A spin-7 Bose gas with collision energies 1, 5, 4, 2, 6, 0, 1, 1: bounds for all particle numbers

N bosons of spin f = 7 share one spatial mode, so each has 15 states. With n_F the number of pairs of total spin F = 0, 2, 4, 6, 8, 10, 12, 14,
H = n₀ + 5 n₂ + 4 n₄ + 2 n₆ + 6 n₈ + n₁₂ + n₁₄.
Bound the ground-state energy E_N for every N, and the energy per pair e = lim 2E_N/N².

Bounds are rounded outwards (lower ones down, upper ones up), and the certificate's constant and x_F terms down. Gaps and percentages come from the printed numbers, and pair fractions are rounded to sum to 1.

The energy per pair is linear in the fractions x_F of pairs with each F, and any condensate bounds it from above. In one Zeeman state the x_F are squared Clebsch–Gordan coefficients, and the energies are about 1 for |7⟩, 1 for |6⟩, 0.6557 for |5⟩, 2.167 for |4⟩, 1.792 for |3⟩, 2.087 for |2⟩, 2.307 for |1⟩ and 2.092 for |0⟩. The lowest has x = (0, 0, 0, 0, 0, 198/575, 52/207, 91/225) and the energy 377/575. Among all superpositions of two Zeeman states, the following have the two lowest interior minima. The state √p |6⟩ + √(1 − p) |3⟩ has at most p² + 1.7920 (1 − p)² + (113/115) p(1 − p), which is at most 0.857 at p = 0.719. The state √p |6⟩ + √(1 − p) |4⟩ has at most p² + 2.1673 (1 − p)² + (578/575) p(1 − p), which is at most 0.886 at p = 0.77. A search over all 15 amplitudes finds nothing below the best of these, so e ≤ 0.656, with x ≈ (0, 0, 0, 0, 0, 0.34435, 0.25121, 0.40444).

For k = 1, …, 14, the rank-k multipole's square, N + 2 Σ R_k(F) n_F with the 6j symbol R_k(F) = 15{7 7 F; 7 7 k}, isn't negative. So G_k = Σ R_k(F) x_F ≥ −1/(N − 1), which tends to 0. Minimizing over the x_F under such conditions bounds e from below. Start from e ≥ 0 at x₁₀ = 1, and each time impose the violated one that gains most. Bounds come from the unrounded minima.
1. G₇ = (−8398 x₀ + 1121 x₂ + 2297 x₄ − 3027 x₆ + 2193 x₈ − 1531 x₁₀ + 2977 x₁₂ + 169 x₁₄)/8398 is −0.182 there. Imposing G₇ ≥ 0 gives e ≥ 0.339, at x₁₀ ≈ 0.660 and x₁₂ ≈ 0.340. In its place, G₂ (which was −0.51) would give 0.336, G₆ (which was −0.33) would give 0.249 and G₁ (which was −0.018) would give 0.020.
2. G₂ = (12376 x₀ + 10423 x₂ + 6286 x₄ + 973 x₆ − 3932 x₈ − 6269 x₁₀ − 3302 x₁₂ + 8281 x₁₄)/12376 is −0.425 there. Imposing G₂ ≥ 0 gives e ≥ 0.583, at x₁₀ ≈ 0.416, x₁₂ ≈ 0.192 and x₁₄ ≈ 0.392. In its place, G₃ (which was −0.15) would give 0.494 and G₆ (which was −0.084) would give 0.426.
3. G₆ = (369512 x₀ + 29051 x₂ − 159158 x₄ + 70665 x₆ + 62700 x₈ − 123101 x₁₀ + 147862 x₁₂ + 20449 x₁₄)/369512 is −0.040 there. Imposing G₆ ≥ 0 gives e ≥ 0.609, at x₀ ≈ 0.018, x₁₀ ≈ 0.390, x₁₂ ≈ 0.231 and x₁₄ ≈ 0.361.
4. G₁₃ ≈ −x₀ − 0.0956 x₂ + 0.4796 x₄ + 0.2767 x₆ + 0.0569 x₈ + 0.0045 x₁₀ + 0.0001 x₁₂ + 4×10⁻⁷ x₁₄ is −0.016 there. Imposing G₁₃ ≥ 0 gives e ≥ 0.630, at x₀ ≈ 0.002, x₁₀ ≈ 0.370, x₁₂ ≈ 0.251 and x₁₄ ≈ 0.377.
All 14 now hold. As Σ x_F = 1,
x₀ + 5 x₂ + 4 x₄ + 2 x₆ + 6 x₈ + x₁₂ + x₁₄ ≥ 0.6303 + 0.4511 G₂ + 1.224 G₆ + 1.306 G₁₃ + 4.0183 x₂ + 3.0414 x₄ + 0.7387 x₆ + 5.231 x₈,
so for every N, 0.6303 N(N − 1) − 2.9811 N ≤ 2E_N ≤ (377/575) N(N − 1). This certificate is rounded.

Unrounded, the best condensate has, for k ≤ 8, G₁ ≈ 0.45, G₂ ≈ 0.029, G₃ ≈ 0.066, G₄ ≈ 0.19, G₅ ≈ 0.12, G₆ ≈ 0.0082, G₇ ≈ 0.034, G₈ ≈ 0.13. With its energy rounded up to 0.656, the excess of 0.0257 over 0.6303 comes from the certificate's terms (multiplier times value in the unrounded state), led by 0.4511·0.0292 for G₂ (51%), 1.224·0.00819 for G₆ (39%) and 1.306·0.00158 for G₁₃ (8%). The other 2% is rounding.

Any q of the bosons have at least the q-particle ground energy, so that energy per pair also bounds e. It can be taken for the plain H, or after subtracting the best multiples of the G_k.
q | levels | e ≥, plain | e ≥, with G_k | gap | time
2 | 8 | 0.000 | 0.630 | 1.9% | 2 ms
3 | 32 | 0.421 | 0.632 | 1.7% | 60 ms
4 | 126 | 0.461 | 0.632 | 1.7% | 0.3 s
Gaps are shares of 61/30 − 0.656, the gain over the mean pair energy. So 0.632 ≤ e ≤ 0.656, with the lower bound from the row q = 3, whose own certificate isn't printed. With the energy capped at that upper bound, the linear program proves that the optimal condensate has x₀ ≤ 0.011 and a spin per boson, √(56 G₁), of 4.52 to 5.07.

At finite N, the bounds on E_N are:
N | ≥ (same certificate) | ≥ (linear program at this N) | ≤ (diagonalization) | ≤ (condensate)
4 | −2.2 | 0.6 | 2.8 | 4.0
5 | −1.2 | 1.8 | 5.3 | 6.6
6 | 0.5 | 3.6 | 8.2 | 9.9
8 | 5.7 | 9.4 | 16.3 | 18.4